Torsional levels of 2-bromo-1,3-butadiene

Let φ be the C–C–C–C dihedral angle of 2-bromo-1,3-butadiene (SMILES C=CC(=C)Br). In cm⁻¹, on 2π-periodic functions,

H = −(d/dφ)F(d/dφ) + V, F = 1.53 − 0.13 cos φ + 0.3 cos 2φ,
V = 1202 + 161 cos φ − 600 cos 2φ + 483 cos 3φ + 70 cos 4φ + 28 cos 5φ.

V was fitted to MP2/def2-TZVP energies along a relaxed scan (rms error 10 cm⁻¹), and F to the inverse reduced moment of inertia; the rounded numbers define H. Let E₀ < E₁ < … be the levels whose states are even in φ. Bound the ground level E₀ and the spacings above it, and find what they prove about the shape of 2-bromo-1,3-butadiene. All claims are about this model, not about experiment.

Bounds, including derived ones, the tabulated min U and any figure marked "at least", are rounded outwards (lower ones down, upper ones up). Percentages come from the printed numbers.

Between 0° and 180°, V peaks at 0° (1344.0) and 105° (2029.4). The well at 43° has V = 881.68 and V″ = 4465.5, so its harmonic quantum is √(2·1.4561·4465.5) = 114.04 and its harmonic ground level 938.70. The well at 180° has V = 0.00 and V″ = 6488.0, so its harmonic quantum is √(2·1.9600·6488.0) = 159.48 and its harmonic ground level 79.74.

For any S(φ), Barta's inequality with exp S gives E₀ ≥ min U, where U = V − (FS′)′ − FS′². A cosine series S makes U a polynomial in cos φ, whose minimum is checked by Sturm's theorem.

S = −31.6 cos φ gives U ≈ 513.0 + 149.8 cos φ + 18.2 cos 2φ + 436.3 cos 3φ + 144.9 cos 4φ + 28.0 cos 5φ, with the minima 62.7 at 55° and 61.9 at 180°.

S = −34.34 cos φ + 1.394 cos 2φ gives a U with the minima 78.507 at 58° and 78.153 at 174°.

S = −35.48313 cos φ + 2.082837 cos 2φ + 0.427743 cos 3φ gives a U with the minima 78.33389 at 65°, 78.33101 at 169° and 78.33099 at 180°.

cosines in S | best min U found | distance to the upper bound 78.333456, relative to the zero-point energy 78.3 | time
1 | 61.9 | 21% | 70 ms
2 | 78.15 | 0.23% | 100 ms
3 | 78.3309 | 0.0033% | 200 ms
4 | 78.333438 | 2.3×10⁻⁵% | 300 ms

Excited levels need another argument. Keep cos mφ for m ≤ M. Within the omitted waves H ≥ 1.22m², and only the first 5 of them couple back, so a finite matrix bounds every level from below. That floor passes E₃ only from m ≈ √(937.4/1.22) = 27.7. The upper ends are Ritz values, and the results after this table use M = 42. Rows that would repeat the one above are left out.

M | E₀ | E₃ | time
6 | [−199, 148] | [121, 1231] | 8 ms
12 | [−27, 82] | [243, 976] | 10 ms
18 | [78.11, 78.38] | [418, 938] | 20 ms
24 | [78.33326, 78.33355] | [685, 938] | 20 ms
30 | [78.333454, 78.333456] | [937.384959, 937.384961] | 30 ms
36 | [78.333455, 78.333456] | [937.384960, 937.384961] | 30 ms

In this table Barta's bound with 4 cosines is passed at M = 30. The lowest harmonic level, 79.74, is too high by at least 1.4.

With E₁ in [384.2265, 384.2266], the spacing E₁ − E₀ is 305.89 to 305.90. The same truncation works in the other sector, where the bounds are subtracted before rounding. Among sin mφ, the lowest level is 155.14 to 155.15 above E₀. E₀ is about 1265.7 below the lowest peak, at 0°.

Which levels belong to the well at 43°? A Ritz vector's residual, over the certified distance to the neighbouring levels, bounds the error in any probability (Davis–Kahan), here by 1×10⁻⁶. The weights from 0° to 105°, with its symmetric images, are:

level | energy | weight
E₀ | [78.333455, 78.333456] | ≤ 0.001
E₁ | [384.2265, 384.2266] | ≤ 0.001
E₂ | [672.2914, 672.2915] | ≤ 0.001
E₃ | [937.384960, 937.384961] | ≥ 0.999

So E₃ is the first of these levels to lie mostly in that range, and it is below the well's rim, 2029.4. That conformer of 2-bromo-1,3-butadiene is 859.05 to 859.06 cm⁻¹ above the ground level. Against the well at 180°, the minima alone would say 881.68, and the harmonic levels 858.96.

Gaps and ratios use the printed bounds unless stated. Intermediate decimals and uncertified values are each rounded from full precision.